Vibrational levels v = 0 to 3 of ¹³³Cs¹⁰B

The ³Π state of ¹³³Cs¹⁰B, not rotating and with electron spin ignored, is modelled in cm⁻¹ on the whole line by

H = −2.191 d²/dx² + V, V = 5960y² + 200y³ − 300y⁴ + 100y⁵ + 300y⁶, y = 1 − e⁻ˣ < 1.

Here x = 1.1(r − 3.142) for a bond length r in Å, and the reduced mass 9.3114 u gives the kinetic coefficient K = 2.191. V was fitted to B3LYP/def2-TZVPP energies from 2.73 to 3.91 Å (rms error 1 cm⁻¹ about its unrounded minimum) and made to keep a single well outside that range; the rounded numbers define H.

Enclose the eigenvalues E₀ < … < E₃. Could a single Morse curve have these 4 levels? All claims are about this model, not about experiment.

Bounds, including derived ones and any figure marked "at least", are rounded outwards (lower ones down, upper ones up). Unless stated otherwise, widths and differences come from the printed numbers.

A lower bound on E₃ from a trial function needs one on E₄ first. The Morse curve M = 5740(y + 0.007)² − 7 lies under V, since V − M ≈ 6.719 − 80.36y + 220y² + 200y³ − 300y⁴ + 100y⁵ + 300y⁶ is never negative for y ≤ 1 (Sturm's theorem). Its levels, 225.8586(v + ½) − 2.191(v + ½)² − 7, are lower bounds by the min–max principle: E₀ ≥ 105.3, E₁ ≥ 326.8, E₂ ≥ 543.9, E₃ ≥ 756.6 and E₄ ≥ 964.9.

As trial functions take φ_v = exp(−(51.57 − v)x − 52e⁻ˣ) L_v^(103.14 − 2v)(104e⁻ˣ), with L a Laguerre polynomial. They are the eigenfunctions of a Morse curve close to 5924.5(y + 0.00135)², and their mean energies ε and variances σ² are rational. Kato's inequalities, ε − σ²/(β − ε) ≤ E_v ≤ ε + σ²/(ε − α) for E_(v−1) ≤ α < ε < β ≤ E_(v+1), pass each level's best bound so far to its neighbour. Going down, the first step is 772.62596 − 8.5014/(964.9 − 772.62596) for E₃. Going up from E₀ ≤ 113.6677, the first step is 337.73582 + 2.2842/224.06812 for E₁.

v | ε | σ² | lower | upper
0 | 113.66768 | 1.259 | 113.6620 | 113.6677
1 | 337.73582 | 2.2842 | 337.7254 | 337.7461
2 | 557.37529 | 3.3574 | 557.3596 | 557.3906
3 | 772.62596 | 8.5014 | 772.5817 | 772.6655

Lehmann's method uses all functions at once: if (H − λ)(H − 964.9) is negative on a j-dimensional space, at least j levels lie between λ and 964.9, and as at most 4 lie below that, E_(4−j) > λ. Take exp(−(48.57 + k)x − 52e⁻ˣ) for k = 0, …, N − 1, which span φ₀ to φ₃ at N = 4. With Ritz values from above, the widths, in parts per million of the fundamental (224.1 cm⁻¹), are as follows. The first row is the table above, and the others are taken before rounding. Only the first row's time includes optimizing the exponents.

functions | E₀ | E₁ | E₂ | E₃ | time
one each | 25 | 92 | 140 | 370 | 500 ms
N = 4 | 0.67 | 6.7 | 31 | 180 | 6 ms
N = 8 | <0.001 | <0.001 | 0.0062 | 0.090 | 9 ms
N = 12 | <0.001 | <0.001 | <0.001 | <0.001 | 10 ms

Combining the same 4 functions divides the width by 37 for E₀, and by 2.1 for E₃. For v = 1, ε is provably below E_v (by 0.0010), so the mean alone would have been a false upper bound. The best of these enclosures for ¹³³Cs¹⁰B, rounded outwards, are:

v | E_v | E_v − 2E_(v−1) + E_(v−2)
0 | [113.66318, 113.66319] | –
1 | [337.73684, 337.73685] | –
2 | [557.37217, 557.37218] | [−4.43835, −4.43831]
3 | [772.60884, 772.60885] | [−4.39868, −4.39864]

A Morse spectrum has equal second differences, so these levels are not one. Extrapolating it from the lowest three gives 3E₂ − 3E₁ + E₀ for v = 3. That lies in [772.56914, 772.56921], and is too low by at least 0.039 cm⁻¹.

Gaps and ratios use the printed bounds unless stated. Intermediate decimals and uncertified values are each rounded from full precision.